Exactly solvable pieces for the spin-1 Heisenberg model on a modulated simple cubic lattice, J = (1/2, 1/3, 1/2, 1)

Spins 1 sit on an infinite simple cubic lattice with a periodic pattern of couplings. Its 3D cell has four sites (A, B1, B2, C), and B2(1,0,1) is B2 shifted by (1,0,1) cells. Each cell's twelve bonds form four symmetry classes:
class 1, J₁ = 1/2: A–B1, A–B2(1,0,1) (making three-site paths)
class 2, J₂ = 1/3: A–C, A–C(1,0,0), A–C(0,−1,0), A–C(1,−1,0) (making sheets)
class 3, J₃ = 1/2: B1–B2, B1–B2(1,0,0), B1–B2(0,−1,0), B1–B2(1,−1,0) (making sheets)
class 4, J₄ = 1: B1–C(0,−1,−1), B2–C (making three-site paths)
H = Σ J Sᵢ·Sⱼ counts each bond once, with ħ = 1. Bound the ground-state energy per site, e.

Decimal bounds are rounded outwards (lower ones down, upper ones up). Gaps and percentages come from the printed numbers.

Let cₖ be the mean of ⟨S·S⟩ over class k. The classes have 1/2, 1, 1 and 1/2 bonds per site, so e = (1/4)c₁ + (1/3)c₂ + (1/2)c₃ + (1/2)c₄. An operator inequality on a small piece, averaged over its symmetry copies, constrains c₁, c₂, c₃ and c₄ in any state. Minimizing e under such constraints gives a lower bound. A piece's sites are numbered as listed, and a sum of spins shares its letter with its quantum number.

Single bonds allow −2 ≤ c₁, c₂, c₃, c₄ ≤ 1, so e ≥ −19/6, with the optimum c = (−2, −2, −2, −2).

Stars.
(a) On the four-arm star {C, A, B2, A(−1,0,0), B1(0,1,1)}, K = S₂+S₃+S₄+S₅ and T = S₁+K give S₁·K = (1/2)T(T+1) − (1/2)K(K+1) − 1, with minimum −5 at (K, T) = (4, 3) (next −4 at (3, 2), then −3 at (2, 1)). Its bonds 1–2, 1–4 (class 2) and 1–3, 1–5 (class 4) give 2c₂ + 2c₄ ≥ −5, which the last optimum's −8 violates.
(b) The four-arm star {B1, A, B2, B2(1,0,0), C(0,−1,−1)} has the levels of (a). Its bonds 1–2 (class 1), 1–3, 1–4 (class 3) and 1–5 (class 4) give c₁ + 2c₃ + c₄ ≥ −5, which the last optimum's −8 violates.
(c) On the six-arm star {C, A, B2, A(−1,0,0), A(0,1,0), A(−1,1,0), B1(0,1,1)}, K = S₂+…+S₇ and T = S₁+K give S₁·K = (1/2)T(T+1) − (1/2)K(K+1) − 1, with minimum −7 at (K, T) = (6, 5) (next −6 at (5, 4), then −5 at (4, 3)). Its bonds 1–2, 1–4, 1–5, 1–6 (class 2) and 1–3, 1–7 (class 4) give 4c₂ + 2c₄ ≥ −7, which the last optimum's −12 violates.
By (a), (b) and (c), e = (1/12)(2c₂ + 2c₄) + (1/4)(c₁ + 2c₃ + c₄) + (1/24)(4c₂ + 2c₄) ≥ −5/12 − 5/4 − 7/24 = −47/24, now at c = (−3/2, −1, −1, −3/2).

Complete multipartite pieces.
(d) On the square {A, B2, B1, C} (opposite corners first), K = S₁+S₂, L = S₃+S₄ and T = K+L give K·L = (1/2)T(T+1) − (1/2)L(L+1) − (1/2)K(K+1), with minimum −6 at (K, L, T) = (2, 2, 0) (next −5 at (2, 2, 1)). Its bonds 1–3 (class 1), 1–4 (class 2), 2–3 (class 3) and 2–4 (class 4) give c₁ + c₂ + c₃ + c₄ ≥ −6, which the last optimum's −5 satisfies.
They gain nothing, as c = (−3/2, −1, −1, −3/2) still satisfies all 3 inequalities kept for these pieces. The others are 4c₂ ≥ −6, from equal weights on the square {A, A(1,0,0), C(1,0,0), C(1,−1,0)} (opposite corners first); and 4c₃ ≥ −6, from equal weights on the square {B1, B1(1,0,0), B2(1,0,0), B2(1,−1,0)} (opposite corners first).

Trial states give upper bounds.
Put B1 and C down and A and B2 up, reversing with each step along the third axis. Then 2 of 2, 4 of 4, 4 of 4 and 2 of 2 bonds are antiparallel, so c = (−1, −1, −1, −1) and e ≤ −19/12 < −1.5833.
On each antiparallel bond, with i up and j down, now apply exp(−2iθ SˣᵢSʸⱼ), and write s = sin θ, u = cos θ. These gates commute, and a partner of spin S shortens a site's mean spin by u^(2S). Summing 2S over a site's partners gives m = 12. With g = uᵐ⁻¹, a gated bond's ⟨S·S⟩ is multiplied by gᵢgⱼ + s(gᵢ + gⱼ):
  c₁ = −u²² − 2su¹¹
  c₂ = −u²² − 2su¹¹
  c₃ = −u²² − 2su¹¹
  c₄ = −u²² − 2su¹¹
At s = 0.09, c ≈ (−1.08655, −1.08655, −1.08655, −1.08655) and e ≤ −1.7203.

Each row keeps the pieces above it, except in the last column. Gaps run from the exact fractions above to the −1.7203 of the gated state, relative to its magnitude.
pieces added | inequalities kept for these pieces (the strongest for each left side) | e ≥ | gap | e ≥ from these and single bonds
single bonds | 8 | −3.1667 | 84% | −3.1667
stars | 24 | −1.9584 | 14% | −1.9584
complete multipartite pieces | 3 | −1.9584 | 14% | −2.5000
The last column also rests on:
  for complete multipartite pieces, e = (1/4)c₄ + (1/4)(c₁ + c₂ + c₃ + c₄) + (1/48)(4c₂) + (1/16)(4c₃) ≥ −1/2 − 3/2 − 1/8 − 3/8 = −5/2
Of the inequalities kept in all rows together, 21 aren't printed above, as no bound in the table needs them.

So −1.9584 ≤ e ≤ −1.7203. The gated state leaves slack 0.6538 in (a), 0.6538 in (b) and 0.4807 in (c). Multiplied by 1/12, 1/4 and 1/24, that is 23%, 69% and 8% of the gap of 0.2381. With e ≤ −1.7203, single bonds and the lettered inequalities force c₂ ≤ 0.090; c₃ ≤ −0.107; c₄ ≤ 0.786.

Varying J₂ alone also uses:
  2c₄ ≥ −3, from equal weights on the two-arm star {C, B2, B1(0,1,1)}
  4c₂ ≥ −5, from equal weights on the four-arm star {A, C, C(1,0,0), C(0,−1,0), C(1,−1,0)}
  2c₁ + 4c₂ ≥ −7, from equal weights on the six-arm star {A, B1, C, C(1,0,0), C(0,−1,0), B2(1,0,1), C(1,−1,0)}
  c₁ + 4c₃ + c₄ ≥ −7, from equal weights on the six-arm star {B1, A, B2, B2(1,0,0), B2(0,−1,0), B2(1,−1,0), C(0,−1,−1)}
The bound is then a broken line:
J₂ | optimal c | e ≥
0 to 1 | (−3/2, −1, −1, −3/2) | −13/8 − J₂
1 to 2 | (−1, −5/4, −5/4, −1) | −11/8 − (5/4)J₂